The saturation field of the spin-(3/2, 1) Heisenberg bond-alternating chain with biquadratic exchange

Each cell n ∈ ℤ has spins aₙ and bₙ of lengths 3/2 and 1 (ħ = 1), and

H = H₀ − h Sᶻ_total, with H₀ = Σₙ [aₙ·bₙ − 2 bₙ·aₙ₊₁ − 0.5 (aₙ·bₙ)² + (bₙ·aₙ₊₁)²].

Bracket h_sat, the least h at which the polarized state is a ground state.

Bounds and percentage ranges are rounded outwards (lower ends down, upper ends up), but values after ≈ are rounded to the nearest. Excesses come from the printed numbers.

The polarized state has ⟨H₀⟩ = 3/2 − 2 × 3/2 − 0.5 × 9/4 + 9/4 = −0.375 per cell. A magnon (one spin lowered by a step) of momentum k costs an eigenvalue of h + T, where the Hermitian matrix T has

T_aa = 0.75, T_bb = 1.125, T_ab = √6 (0.375 − 0.75 e^(−ik)).

With u = cos k, det(h + T) = h² + 1.875h + 3.375u − 3.375. This is h(h + 1.875) at k = 0 and h² + 1.875h − 6.75 at k = π. Over all k, the largest root in h occurs at k = π. Below it a magnon lowers the energy, so h_sat ≥ h₁ = (−15 + 3√217)/16 ≈ 1.82455.

N magnons that change H₀ by E prove h_sat ≥ −E/N. A site named twice is lowered twice. On Bloch sums of the magnon pairs a₁a₁, a₁b₁, b₁b₁ and b₁a₂ with momentum 0, H₀ changes by [[2, 1.25√2, 0.5√3, −2.5√2], [1.25√2, 1.625, 0.875√6, 0], [0.5√3, 0.875√6, 3.75, −1.75√6], [−2.5√2, 0, −1.75√6, 2.375]], with lowest level at most −3.2607, so h_sat ≥ 1.6303, not yet above h₁. Each row below limits the span from the first magnon to the last, in sites ordered a₁, b₁, a₂, …, which cramps the larger N.

N | greatest span | states | momentum | mean span | h_sat ≥ | above h₁?
2 | 48 | 98 | 0 | 1.2 | 2.0936 | yes
3 | 24 | 649 | π | 2.6 | 2.1642 | yes
4 | 12 | 884 | 0 | 3.4 | 2.2186 | yes
5 | 8 | 856 | π | 4.6 | 2.2185 | yes
6 | 6 | 605 | 0 | 4.4 | 2.1417 | yes

The four magnons favour b₁b₁a₂a₂ (8.8%), b₁b₁a₂b₂ (4.9%) and a₁b₁a₂a₂ (4.9%), with the rest spread over other configurations. A matrix-product state of bond dimension 16 has ⟨H₀⟩ ≤ −3.78632 and ⟨Sᶻ⟩ ≥ 1.02830 per cell, which gives h_sat ≥ (−0.375 + 3.78632)/(2.5 − 1.02830) ≥ 2.3179.

From above, H is the sum of the translates of

K = a₁·b₁ − 2 b₁·a₂ − (1/2) (a₁·b₁)² + (b₁·a₂)² − h[(1/2) (aᶻ₁ + aᶻ₂) + bᶻ₁],

whose polarized state lies below all its states with 1, 2, 3 and 4 magnons beyond h ≈ 2.289, 3.2793, 3.245 and 2.279 respectively (no larger number needs more than the highest of these), so h_sat ≤ 3.280. Longer runs of sites, and added terms that cancel between translates, give these upper bounds:

best cluster tried of each length | equal shares | best terms added | excess over 2.3179 | time
a₁b₁a₂ | 3.280 | 2.461 | 6.2% | 0.1 s
a₁…b₂ | 2.710 | 2.403 | 3.7% | 0.2 s
a₁…a₃ | 2.798 | 2.366 | 2.1% | 0.9 s
a₁…b₃ | 2.724 | 2.351 | 1.4% | 10 s

So 2.3179 ≤ h_sat ≤ 2.351, which exceeds h₁ by 27.0 to 28.9%. The lower bound comes from the matrix-product state, and the upper from the row a₁…b₃, by separate certificates that are not printed.

With coupling g on (bₙ·aₙ₊₁)², and 2, 3 and 4 magnons kept within spans of only 32, 16 and 10 sites, which can understate or hide their binding:

g | h₁ | reached at | from 2 to 4 magnons | best upper bound on a₁…a₃
0.25 | 1.8210 | k = π | 2.2074 (N = 4) | 2.3537
0.5 | (−5 + √151)/4 ≈ 1.8221 | k = π | 2.2099 (N = 4) | 2.3569
1.5 | (−5 + √385)/8 ≈ 1.8277 | k = π | 2.2320 (N = 4) | 2.3782
2 | (−5 + √1177)/16 ≈ 1.8317 | k = π | 2.2527 (N = 4) | 2.3961
3 | (5 + √601)/16 ≈ 1.8447 | k = π | 2.3387 (N = 4) | 2.4593